N-representability conditions along a potential curve: starting from two Se–O σ bonds and two lone pairs of the molecule O[Se]O

We compare three geometries.
A. The molecule H₂O₂Se (SMILES O[Se]O, with its heavy atoms numbered from the left). Bond lengths in Å: O1–Se, Se–O3 1.79.
B. The molecule H₂O₂Se, with its O1–Se and Se–O3 bonds stretched from 1.79 to 2.30 Å.
C. The molecule H₂O₂Se, with its O1–Se and Se–O3 bonds stretched from 1.79 to 3.15 Å.

We keep 8 electrons in 6 atom-centred combinations of RHF/def2-SVP orbitals, and freeze the other 44. They are 1 = s(Se), 2 = p(Se), 3 = sp(O1→Se), 4 = sp(Se→O1), 5 = sp(Se→O3), 6 = sp(O3→Se). At B, 3 = p(O1→Se), 4 = p(Se→O1), 5 = p(Se→O3) and 6 = p(O3→Se). At C, 3 = p(O1→Se), 4 = p(Se→O1), 5 = p(Se→O3) and 6 = p(O3→Se).

H = Σ h_pq E_pq + ½ Σ (pq|rs)(E_pq E_rs − δ_qr E_ps), where E_pq = a_p†a_q + b_p†b_q, and a and b annihilate up and down electrons. Our bounds are for this finite model, defined by these rounded integrals, with h_pq = h_qp, (pq|rs) = (qp|rs) = (rs|pq) and all others zero. Repulsion integrals under 6 were replaced by their mean field. All energies are in millihartree. H leaves out the nuclear repulsion and the frozen electrons' energy, which change with the geometry, so only the gaps can be compared between geometries. Each integral is given at A/B/C.
h11 = −3325/−3292/−3208, h22 = −2921/−2766/−2648, h33 = −3122/−2348/−1795, h44 = −3077/−2839/−2636, h55 = −3077/−2839/−2636, h66 = −3122/−2348/−1795, h13 = −76/−35/−10, h14 = −228/−162/−63, h15 = −228/−162/−63, h16 = −76/−35/−10, h23 = 2/2/1, h24 = 1/2/1, h25 = −1/−2/−1, h26 = −2/−2/−1, h34 = −393/−135/−26, h35 = −34/−7/1, h36 = 9/2/−1, h45 = −76/−3/−3, h46 = −34/−7/1, h56 = −393/−135/−26
(11|11) = 523/508/493, (11|22) = 437/441/440, (11|33) = 282/230/171, (11|44) = 427/432/428, (11|55) = 427/432/428, (11|66) = 282/230/171, (22|22) = 439/438/436, (22|33) = 294/230/169, (22|44) = 401/390/379, (22|55) = 401/390/379, (22|66) = 294/230/169, (33|33) = 943/807/760, (33|44) = 404/297/199, (33|55) = 310/233/168, (33|66) = 235/166/114, (44|44) = 483/455/425, (44|55) = 415/393/373, (44|66) = 310/233/168, (55|55) = 483/455/425, (55|66) = 404/297/199, (66|66) = 943/807/760
(12|12) = 95/97/97, (14|14) = 69/84/90, (15|15) = 69/84/90, (24|24) = 31/27/25, (25|25) = 31/27/25, (34|34) = 18/9/0, (45|45) = 34/28/24, (56|56) = 18/9/0
(11|13) = 8/0/0, (11|14) = −19/−17/−10, (11|15) = −19/−17/−10, (11|16) = 8/0/0, (11|45) = −15/−6/0, (22|14) = 16/9/0, (22|15) = 16/9/0, (22|34) = 10/0/0, (22|56) = 10/0/0, (33|13) = −27/−16/−7, (33|14) = 71/56/33, (33|34) = 21/−7/−14, (33|45) = 17/0/0, (44|14) = 46/37/17, (44|15) = 11/8/0, (44|34) = 32/12/0, (44|45) = 14/0/0, (44|56) = 9/0/0, (55|14) = 11/8/0, (55|15) = 46/37/17, (55|34) = 9/0/0, (55|45) = 14/0/0, (55|56) = 32/12/0, (66|15) = 71/56/33, (66|16) = −27/−16/−7, (66|45) = 17/0/0, (66|56) = 21/−7/−14
(12|24) = 18/10/0, (12|25) = 18/10/0, (13|14) = −7/0/0, (14|15) = −14/0/0, (14|34) = 19/13/0, (14|45) = 12/9/0, (15|16) = −7/0/0, (15|45) = 12/9/0, (15|56) = 19/13/0

We want one set of conditions that bounds the energy E of the lowest singlet well at all three geometries. Which are needed where? The variational 2-RDM (two-electron reduced density matrix) lower bound, or bootstrap, is a semidefinite program. Its unknowns are the one- and two-body moments (expectation values), and it minimizes ⟨H⟩ under conditions that the true state meets. The moments that it finds, the minimizer, need not be those of any state. They can be taken real, and averaged over spin rotations. We start with the sum rules ⟨N⟩ = 8, ⟨E_pq N⟩ = 8⟨E_pq⟩ and ⟨S²⟩ = 0, and with ⟨O†O⟩ ≥ 0 for every O that removes two electrons (the P condition), adds two (Q) or moves one (G). At each step we try further conditions, going on to larger ones, up to a limit, if none gains much. We shortlist them by their results, and from that list keep the cheapest that lowers the largest gap at least nine tenths as much as the best.

For orbital 1, say, α1 = a1†a1, β1 = b1†b1, α1′ = 1 − α1, n1 = E11, m1 = 2 − n1, q1 = n1 − 1, S1 is its spin, and z1 and s1 project on zero and single occupation. Numbers are computed in floating point unless they are called proved. Proved bounds are rounded outwards. Unproved energies and gains can be off by 1 in their last digit, as we round them so that they add up. Working uses the printed numbers, an expectation value given without working uses the unrounded moments, and a 0 may be a small number rounded.

The upper bounds come from trial states. Their main configurations are given as the number of electrons in each orbital, with their weights rounded down.
At A, the lowest singlet eigenvector is at −16079.525, with 221111 24.7%, 222011 21.9%, 221102 21.9%, 222002 18.8%, 221120 2.7%, 220211 2.7%.
At B, the lowest singlet eigenvector is at −13784.430, with 221111 50.5%, 222011 17.0%, 221102 17.0%, 222002 4.7%, 221120 3.2%, 220211 3.2%.
At C, the lowest singlet eigenvector is at −12546.515, with 221111 93.6%, 222011 2.1%, 221102 2.1%, 221120 0.47%, 220211 0.47%, 211211 0.25%.

Step 1. P, Q and G leave gaps of 0.907, 2.668 and 3.523.

We look at A. We show a few of the moments, rounded, in units of 10⁻⁴. We mostly pick ones that differ a lot from the trial state's, or that a test below depends on.
moment | meaning | trial state | minimizer
m1q4 | holes in s(Se) times excess electrons in sp(Se→O1) | 26 | 45
S3·S5 | spin correlation of sp(O1→Se) and sp(Se→O3) | −43 | −90
S3·S6 | spin correlation of sp(O1→Se) and sp(O3→Se) | 6 | 46
S4·S5 | spin correlation of sp(Se→O1) and sp(Se→O3) | 14 | 63
S4·S6 | spin correlation of sp(Se→O1) and sp(O3→Se) | −43 | −90
E41² | a pair from s(Se) to sp(Se→O1) | −506 | −526
E51² | a pair from s(Se) to sp(Se→O3) | −506 | −526
Against the trial state, the minimizer changes the terms of H that move no electrons by −1.07. Among the others, it saves most on moving a pair from s(Se) to sp(Se→O1) (−0.14), then a pair from s(Se) to sp(Se→O3) (−0.14), then an electron from sp(O1→Se) to sp(Se→O3) (−0.07).

We look at B.
moment | meaning | trial state | minimizer
S3·S5 | spin correlation of p(O1→Se) and p(Se→O3) | −319 | −595
S4·S5 | spin correlation of p(Se→O1) and p(Se→O3) | 287 | 566
E42² | a pair from p(Se) to p(Se→O1) | −211 | −441
E52² | a pair from p(Se) to p(Se→O3) | −211 | −441
E63E45 | electrons from p(O1→Se) to p(O3→Se) and from p(Se→O3) to p(Se→O1) | −3440 | −3545
Against the trial state, the minimizer changes the terms of H that move no electrons by −3.13. Among the others, it saves most on moving a pair from p(Se) to p(Se→O1) (−0.62), then a pair from p(Se) to p(Se→O3) (−0.62), then a pair from s(Se) to p(Se→O1) (−0.50).

To find the numbered tests, we scan thousands of simple inequalities at the minimizer, and pick a few that it breaks, favouring short ones with a large estimated gain.

Erdahl's T2 condition is ⟨O†O + OO†⟩ ≥ 0 for any sum O of products of a creator followed by two annihilators. The three-body terms cancel.
(1) This tests the amplitude for moving two electrons from p(O1→Se) and p(Se→O3) to p(Se→O1) and p(O3→Se) with the T2 operators u = b4†a3a4, v = b5†a3a5 and w = b5†a4a6, writing (u,v) for ⟨u†v + vu†⟩.
(u,u) = ⟨α3α4β4′ + α3′α4′β4⟩ = ⟨½ s4 + ⅔ S3·S4⟩ = ½(7100) + ⅔(−5299) ≈ 17.3
(v,v) = ⟨α3α5β5′ + α3′α5′β5⟩ = ⟨½ s5 + ⅔ S3·S5⟩ = ½(7100) + ⅔(−595) ≈ 3153
(w,w) = ⟨α4β5′α6 + α4′β5α6′⟩ = ⟨¼ − ¼ q4q5 + ¼ q4q6 − ¼ q5q6 + ⅓ S4·S5 + ⅓ S4·S6 + ⅓ S5·S6⟩ = 2500 − ¼(102) + ¼(−77) − ¼(−2786) + ⅓(566) + ⅓(−595) + ⅓(−5299) ≈ 1376
(u,v) = ⟨−a4†b5†b4a5⟩ = ⟨⅔ S4·S5⟩ = ⅔(566) ≈ 377
(u,w) = ⟨a6†b4†b5a3⟩ = ⟨⅙ E43E65 + ⅓ E63E45⟩ = ⅙(7805) + ⅓(−3545) ≈ 119
(v,w) = ⟨a4†a6†a5a3⟩ = ⟨⅙ E43E65 − ⅙ E63E45⟩ = ⅙(7805) − ⅙(−3545) ≈ 1892
For O = 4u − v + w, (O,O) = 16(17.3) + 3153 + 1376 − 8(377) + 8(119) − 2(1892) ≈ −1042, which is impossible. The trial state gives 416.

We look at C.
moment | meaning | trial state | minimizer
s5 | p(Se→O3) singly occupied | 9679 | 9639
S3·S5 | spin correlation of p(O1→Se) and p(Se→O3) | −3292 | −2308
S4·S6 | spin correlation of p(Se→O1) and p(O3→Se) | −3292 | −2308
S5·S6 | spin correlation of p(Se→O3) and p(O3→Se) | −6075 | −7157
E43 | an electron from p(O1→Se) to p(Se→O1) | 2847 | 3118
Against the trial state, the minimizer changes the terms of H that move no electrons by +0.77. Among the others, it saves most on moving an electron from p(O1→Se) to p(Se→O1) (−2.04), then an electron from p(Se→O3) to p(O3→Se) (−2.04).

(2) W = 2 S5·S6 + S3·S5 vanishes unless p(Se→O3) has an unpaired electron. If only orbital 6 has one too, W ≥ −3/2, and if only 3 has, W ≥ −¾. If both have, W is ¾ in the quartet and −¾ ± ½√3 in the doublets. So, rounding down, W ≥ −(13/8) s5.
⟨(13/8) s5 + 2 S5·S6 + S3·S5⟩ = (13/8)(9639) + 2(−7157) + (−2308) ≈ −959, which is impossible. The trial state gives 286. Mixing in 959/1245 ≈ 77% of the trial state would repair it, so alone it can close at most that much of the gap.

T1 is like T2, but for products of three annihilators.
(3) This tests the spins and occupations of p(O1→Se), p(Se→O3) and p(O3→Se) with the T1 operators u = b3a5a6, v = a3a5b6 and w = a3b5a6.
(u,u) = ⟨β3α5α6 + β3′α5′α6′⟩ = ⟨¼ + ¼ q3q5 + ¼ q3q6 + ¼ q5q6 − ⅓ S3·S5 − ⅓ S3·S6 + ⅓ S5·S6⟩ = 66
(v,v) = ⟨α3α5β6 + α3′α5′β6′⟩ = ⟨¼ + ¼ q3q5 + ¼ q3q6 + ¼ q5q6 + ⅓ S3·S5 − ⅓ S3·S6 − ⅓ S5·S6⟩ = 3298
(w,w) = ⟨α3β5α6 + α3′β5′α6′⟩ = ⟨¼ + ¼ q3q5 + ¼ q3q6 + ¼ q5q6 − ⅓ S3·S5 + ⅓ S3·S6 − ⅓ S5·S6⟩ = 6328
(u,v) = ⟨−a3†b6†b3a6⟩ = ⟨⅔ S3·S6⟩ = 1491
(u,w) = ⟨−a3†b5†b3a5⟩ = ⟨⅔ S3·S5⟩ = −1539
(v,w) = ⟨−a5†b6†b5a6⟩ = ⟨⅔ S5·S6⟩ = −4771
For O = 4u − 3v − w, (O,O) = 16(66) + 9(3298) + 6328 − 24(1491) − 8(−1539) + 6(−4771) = −15032, which is impossible. The trial state gives 2241.

T2′ extends T2 by letting each of its two squares add its own single annihilators, on any of the same orbitals, to O. Braces limit O to some orbitals. Three sets in braces give the orbitals for each of O's three factors. We can ask that a few orbitals have a positive reduced density matrix, with only the electron numbers and spins that the other orbitals can complete. Its higher moments are new unknowns, shared with any other condition on those orbitals.
A condition's cost is its number of Lagrange multipliers: one for an equation or inequality, and r(r + 1)/2 for each spin block with r rows, which makes 2034 for P, Q and G. Its gain is the rise in the bound when we add it and solve again.
To search for good orbitals for a type of condition, we estimate the gains of many choices at one geometry, solve with up to three of the most promising, and list the best at that geometry. Other candidates may just take the orbitals of a numbered test. In all we solve with 21 conditions, and list 9.
condition | cost | gain at A | gain at B | gain at C | largest gap
(2) alone | 1 | 0.000 | 0.000 | 1.792 | 2.668
(1) with any coefficients | 6 | 0.000 | 0.478 | 2.139 | 2.190
T2 on {1,2} | 39 | 0.000 | 0.000 | 0.000 | 3.523
T2′ on {1,2} | 81 | 0.000 | 0.000 | 0.000 | 3.523
density matrix of {3,5,6} | 91 | 0.111 | 0.827 | 3.058 | 1.841
T1 on {3,4}{3,5}{3,5,6} | 101 | 0.002 | 0.159 | 2.642 | 2.509
(3) for every choice of orbitals | 120 | 0.000 | 0.000 | 2.131 | 2.668
T1 on {3,4,5,6} | 220 | 0.012 | 0.332 | 2.673 | 2.336
T2′ on {3,4}†{1,6}{1,5,6} | 372 | 0.000 | 0.493 | 2.641 | 2.175
We keep the density matrix of {3,5,6}, and the gaps become 0.796, 1.841 and 0.465.

Step 2. The largest gap is at B.
moment | meaning | trial state | minimizer
z2 | p(Se) empty | 10 | 31
S2·S6 | spin correlation of p(Se) and p(O3→Se) | −1 | −17
S3·S5 | spin correlation of p(O1→Se) and p(Se→O3) | −319 | −419
S4·S6 | spin correlation of p(Se→O1) and p(O3→Se) | −319 | −411
E41² | a pair from s(Se) to p(Se→O1) | −308 | −380

(4) The spin of p(O3→Se) can couple to p(Se) only while that holds one electron, and S2·S6 is −¾ in a singlet and ¼ in a triplet. So S2·S6 ≥ −¾ s2.
⟨¾ s2 + S2·S6⟩ = ¾(12) + (−17) = −8, which is impossible. The trial state gives 0.7.

(5) This tests the amplitude for moving an electron from p(Se→O3) to p(O3→Se) with the T2 operators u = b2†a2a6 and v = b2†a2a5.
(u,u) = ⟨α2β2′α6 + α2′β2α6′⟩ = ⟨½ m2 − z2 + ⅔ S2·S6⟩ = ½(75) − 31 + ⅔(−17) ≈ −4.8, which is already impossible
(v,v) = ⟨α2β2′α5 + α2′β2α5′⟩ = ⟨½ m2 − z2 + ⅔ S2·S5⟩ = ½(75) − 31 + ⅔(0) = 6.5
(u,v) = ⟨−a6†a5α2′ + a6†a5β2′⟩ = ⟨⅙ E65m2 − ⅓ E62E25⟩ = ⅙(9) − ⅓(−10) ≈ 4.8
For O = 2u − v, (O,O) = 4(−4.8) + 6.5 − 4(4.8) ≈ −32, which is impossible. The trial state gives 2.2.

Doublet or quartet limits O to that spin.
We solve with 26 conditions, and list 11. From a long list like this one we also drop some at random, but never the best of all at that geometry.
condition | cost | gain at A | gain at B | gain at C | largest gap
(5) with any coefficients | 3 | 0.000 | 0.024 | 0.000 | 1.817
density matrix of {2,6} | 15 | 0.000 | 0.013 | 0.003 | 1.828
(4) for every choice of orbitals | 30 | 0.000 | 0.013 | 0.000 | 1.828
T2 on {2,4} | 39 | 0.000 | 0.001 | 0.000 | 1.840
(5) for every choice of orbitals | 120 | 0.006 | 0.025 | 0.000 | 1.816
doublet T2 on {1,3,4,5,6}†{3,4}{3,4} | 210 | 0.000 | 0.048 | 0.022 | 1.793
T2′ on {1,3,4,6}†{4}{3,4,5,6} | 819 | 0.073 | 0.254 | 0.032 | 1.587
T1 on {1,2,3,4,5} | 875 | 0.032 | 0.382 | 0.105 | 1.459
quartet T2 on {1,3,4,5,6} | 1275 | 0.634 | 1.026 | 0.079 | 0.815
doublet T2 on {1,3,4,5,6}†{3,4,6}{3,5,6} | 2485 | 0.104 | 0.208 | 0.058 | 1.633
all of T1 | 2695 | 0.240 | 0.836 | 0.226 | 1.005
We keep quartet T2 on {1,3,4,5,6}, and the gaps become 0.162, 0.815 and 0.386.

Step 3. The largest gap is at B.
moment | meaning | trial state | minimizer
m2 | holes in p(Se) | 21 | 64
S3·S5 | spin correlation of p(O1→Se) and p(Se→O3) | −319 | −362
S4·S6 | spin correlation of p(Se→O1) and p(O3→Se) | −319 | −362
E42² | a pair from p(Se) to p(Se→O1) | −211 | −314
E52² | a pair from p(Se) to p(Se→O3) | −211 | −304

We solve with 12 conditions, and list 5.
condition | cost | gain at A | gain at B | gain at C | largest gap
T2′ on {2,3,4} | 606 | 0.000 | 0.007 | 0.018 | 0.808
T1 on {1,2,3,4,5} | 875 | 0.016 | 0.258 | 0.074 | 0.557
T2′ on {1,3,4,5,6}†{3,4,5}{3,4,5} | 1660 | 0.045 | 0.093 | 0.037 | 0.722
doublet T2 on {2,3,4}†{3,4,5}{2,3,4,6} | 1830 | 0.000 | 0.014 | 0.018 | 0.801
T2′ on {4,5,6}†{3,6}{1,3,4,5,6} | 1942 | 0.025 | 0.028 | 0.040 | 0.787
We keep T1 on {1,2,3,4,5}, and the gaps become 0.146, 0.557 and 0.312.

Step 4. The largest gap is at B.
moment | meaning | trial state | minimizer
m2 | holes in p(Se) | 21 | 54
S3·S5 | spin correlation of p(O1→Se) and p(Se→O3) | −319 | −359
S4·S6 | spin correlation of p(Se→O1) and p(O3→Se) | −319 | −360
E51² | a pair from s(Se) to p(Se→O3) | −308 | −323
E52² | a pair from p(Se) to p(Se→O3) | −211 | −285

We solve with 13 conditions, and list 5.
condition | cost | gain at A | gain at B | gain at C | largest gap
T1 on {1,2,5,6} | 220 | 0.000 | 0.096 | 0.069 | 0.461
T1 on {5,6}{1,2,5}{1,2,4,6} | 480 | 0.010 | 0.188 | 0.077 | 0.369
T1 on {6}{1,2,3,4,5}{1,2,3,5,6} | 490 | 0.012 | 0.187 | 0.079 | 0.370
T2′ on {2,5,6} | 606 | 0.000 | 0.017 | 0.016 | 0.540
doublet T2 on {1,2,3,5,6}†{2,6}{5,6} | 630 | 0.000 | 0.024 | 0.018 | 0.533
We keep T1 on {5,6}{1,2,5}{1,2,4,6}, and the gaps become 0.136, 0.369 and 0.235.

The non-parallelity error, the largest gap less the smallest, has gone from 2.616 to 0.233. For comparison, P, Q and G would leave 0.634, 1.124 and 0.443 with all of T1 at a cost of 2695, or 0.004, 0.032 and 0.051 with all of T2′ at a cost of 30201.

For the conditions that we kept, the Lagrange multipliers write H as a constant plus terms with nonnegative expectation values (a sum-of-squares certificate, too long to print). Rounding them and the trial states, checking in exact arithmetic and rounding the result outwards proves −16079.662 ≤ E(A) ≤ −16079.525, −13784.799 ≤ E(B) ≤ −13784.430 and −12546.751 ≤ E(C) ≤ −12546.515.
Evaluating the certificate in the trial state shows where the remaining gap at B is, rounded so as to add up: 0.008 in P, 0.091 in Q, 0.092 in G, 0.033 in the density matrix of {3,5,6}, 0.102 in quartet T2 on {1,3,4,5,6}, 0.022 in T1 on {1,2,3,4,5} and 0.021 in T1 on {5,6}{1,2,5}{1,2,4,6}.